Weighted Anderson clusters for a spin-½ Heisenberg strip with four sites, one triangle, one pentagon and one pendant spin per cell

Each cell n ∈ ℤ has spins aₙ, bₙ, cₙ and dₙ of length ½ (ħ = 1), and

H = Σₙ [2 aₙ·bₙ + aₙ·aₙ₊₁ + bₙ·cₙ + bₙ·dₙ + dₙ·bₙ₊₁ + dₙ·dₙ₊₁].

Bound the ground-state energy per cell, e, by sharing each coupling among its copies in a finite cluster, equally and then optimally.

Gaps come from the printed, rounded bounds.

If the translates of K add up to H, then e is at least K's lowest level. All bounds are verified and rounded outwards. On the consecutive sites d₁, a₂, b₂, c₂, d₂, a₃ (written d₁…a₃), equal shares give

K = 2 a₂·b₂ + a₂·a₃ + b₂·c₂ + b₂·d₂ + d₁·b₂ + d₁·d₂.

The sectors of K begin at −2.75 for total spin 0 (5 multiplets), −2.368 for 1 (9), −1.586 for 2 (5) and 1.75 for 3 (1). So e ≥ −2.75.

On d₁…b₃, equal shares give

K = a₂·b₂ + a₃·b₃ + a₂·a₃ + b₂·c₂ + b₂·d₂ + (1/2) (d₁·b₂ + d₂·b₃) + d₁·d₂.

The sectors of K begin at −2.7252 for total spin ½ (14 multiplets), −2.007 for 3/2 (14), −0.585 for 5/2 (6) and 1.75 for 7/2 (1). So e ≥ −2.726.

The lowest multiplet has ⟨a₂·b₂⟩ = −0.36 and ⟨a₃·b₃⟩ = −0.55; ⟨d₁·b₂⟩ = 0.07 and ⟨d₂·b₃⟩ = −0.12. To first order, moving part of a positive coupling to a copy with a higher mean raises the level. Optimizing and rounding gives

K = 1.5 a₂·b₂ + 0.5 a₃·b₃ + a₂·a₃ + b₂·c₂ + b₂·d₂ + d₁·b₂ + d₁·d₂.

The sectors of K begin at −2.6312 for total spin ½, −2.104 for 3/2, −1.171 for 5/2 and 1.75 for 7/2. So e ≥ −2.632. This cluster's −2.631 in the table below uses the shares before rounding.

Matrix-product states of bond dimension χ give e ≤ −1.988 (χ = 2), −2.151 (χ = 4), −2.207 (χ = 8), −2.229 (χ = 16), −2.235 (χ = 32) and −2.237 (χ = 48). For 12 of the 27 clusters tried, picked by their results, the table has the lower bound with equal shares, that level's total spin, and the bound with optimized shares. A gap is the distance to −2.237 as a fraction of |e| ≈ 2.237.

cluster | spins | states | equal shares | total spin | gap | optimized | gap | time
d₁…a₃ | 6 | 64 | −2.75 | 0 | 23% | −2.75 | 23% | 0.01 s
d₁…b₃ | 7 | 128 | −2.726 | ½ | 22% | −2.631 | 18% | 0.04 s
a₁…d₂ | 8 | 256 | −2.679 | 0 | 20% | −2.631 | 18% | 0.03 s
d₁…d₃ | 9 | 512 | −2.447 | ½ | 9.4% | −2.438 | 9.0% | 0.03 s
a₁…b₃ | 10 | 1024 | −2.716 | 0 | 21% | −2.554 | 14% | 0.2 s
b₁…c₃ | 10 | 1024 | −2.810 | 0 | 26% | −2.631 | 18% | 0.1 s
c₁…d₃ | 10 | 1024 | −2.447 | degenerate | 9.4% | −2.438 | 9.0% | 0.1 s
d₁…a₄ | 10 | 1024 | −2.410 | 1 | 7.7% | −2.361 | 5.5% | 0.1 s
d₁…b₄ | 11 | 2048 | −2.485 | ½ | 11% | −2.358 | 5.4% | 0.2 s
a₁…d₃ | 12 | 4096 | −2.378 | 1 | 6.3% | −2.341 | 4.6% | 0.3 s
d₁…d₄ | 13 | 8192 | −2.375 | ½ | 6.2% | −2.323 | 3.8% | 0.5 s
d₁…a₅ | 14 | 16384 | −2.404 | 0 | 7.5% | −2.322 | 3.8% | 3 s

So −2.322 ≤ e ≤ −2.237. The lower bound comes from the row d₁…a₅, whose shares are listed below. Optimized, d₁…a₄ already beats the −2.375 of 13 spins with equal shares. The cluster b₁…c₃, which cuts a₁·b₁, a₁·a₂, d₀·b₁, d₀·d₁ on the left and a₃·a₄, b₃·d₃, d₂·d₃ on the right, leaves an optimized gap of 0.394, which is 3.2 times the 0.124 of d₁…a₄, which cuts a₁·a₂, b₁·d₁, d₀·d₁ on the left and a₄·b₄, a₄·a₅, d₃·b₄, d₃·d₄ on the right. On d₁…b₄ optimizing gains 0.127. With the rest kept equal, reweighting aₙ·bₙ alone recovers 48% of the unrounded gain; aₙ·aₙ₊₁, bₙ·cₙ, bₙ·dₙ, dₙ·bₙ₊₁ and dₙ·dₙ₊₁ alone, 41% (separate gains need not add up).

On d₁…a₅, the rounded shares below, listed from left to right, prove e ≥ −2.322. At the optimum, some state of the lowest level gives all copies of a term one mean. The means are uncertified.

term | copies' means at equal shares | new shares | common mean at the optimum | trial state
aₙ·bₙ | −0.59, −0.54, −0.48 | 0.43, 0.99, 0.58 | −0.533 | −0.552
aₙ·aₙ₊₁ | −0.27, −0.16, −0.48 | 0.43, 0.51, 0.06 | −0.268 | −0.210
bₙ·cₙ | −0.37, −0.38, −0.51 | 0.23, 0.46, 0.31 | −0.420 | −0.393
bₙ·dₙ | 0.03, −0.11, −0.06 | 0.34, 0.39, 0.27 | −0.046 | −0.076
dₙ·bₙ₊₁ | −0.06, −0.11, 0.03 | 0.24, 0.38, 0.38 | −0.046 | −0.038
dₙ·dₙ₊₁ | −0.66, −0.21, −0.66 | 0.24, 0.48, 0.28 | −0.476 | −0.415

Periodic rings have the uncertified energies per cell −2.1400 for 3 cells (above [−2.322, −2.237]) and −2.2904 for 4 (inside).

With coupling J on aₙ·aₙ₊₁, bₙ·cₙ, bₙ·dₙ, dₙ·bₙ₊₁ and dₙ·dₙ₊₁, the cluster d₁…b₃ has these rounded best shares. The upper bounds use χ ≤ 16.

J | equal-share bound | shares of aₙ·bₙ | dₙ·bₙ₊₁ | e ≥ | e ≤
0.25 | −1.712 | 1.75, 0.25 | 0.25, 0 | −1.702 | −1.624
0.5 | −1.978 | 1.75, 0.25 | 0.5, 0 | −1.941 | −1.780
1.5 | −3.736 | 1.5, 0.5 | 1.5, 0 | −3.597 | −2.878
2 | −4.846 | 1.25, 0.75 | 2, 0 | −4.654 | −3.636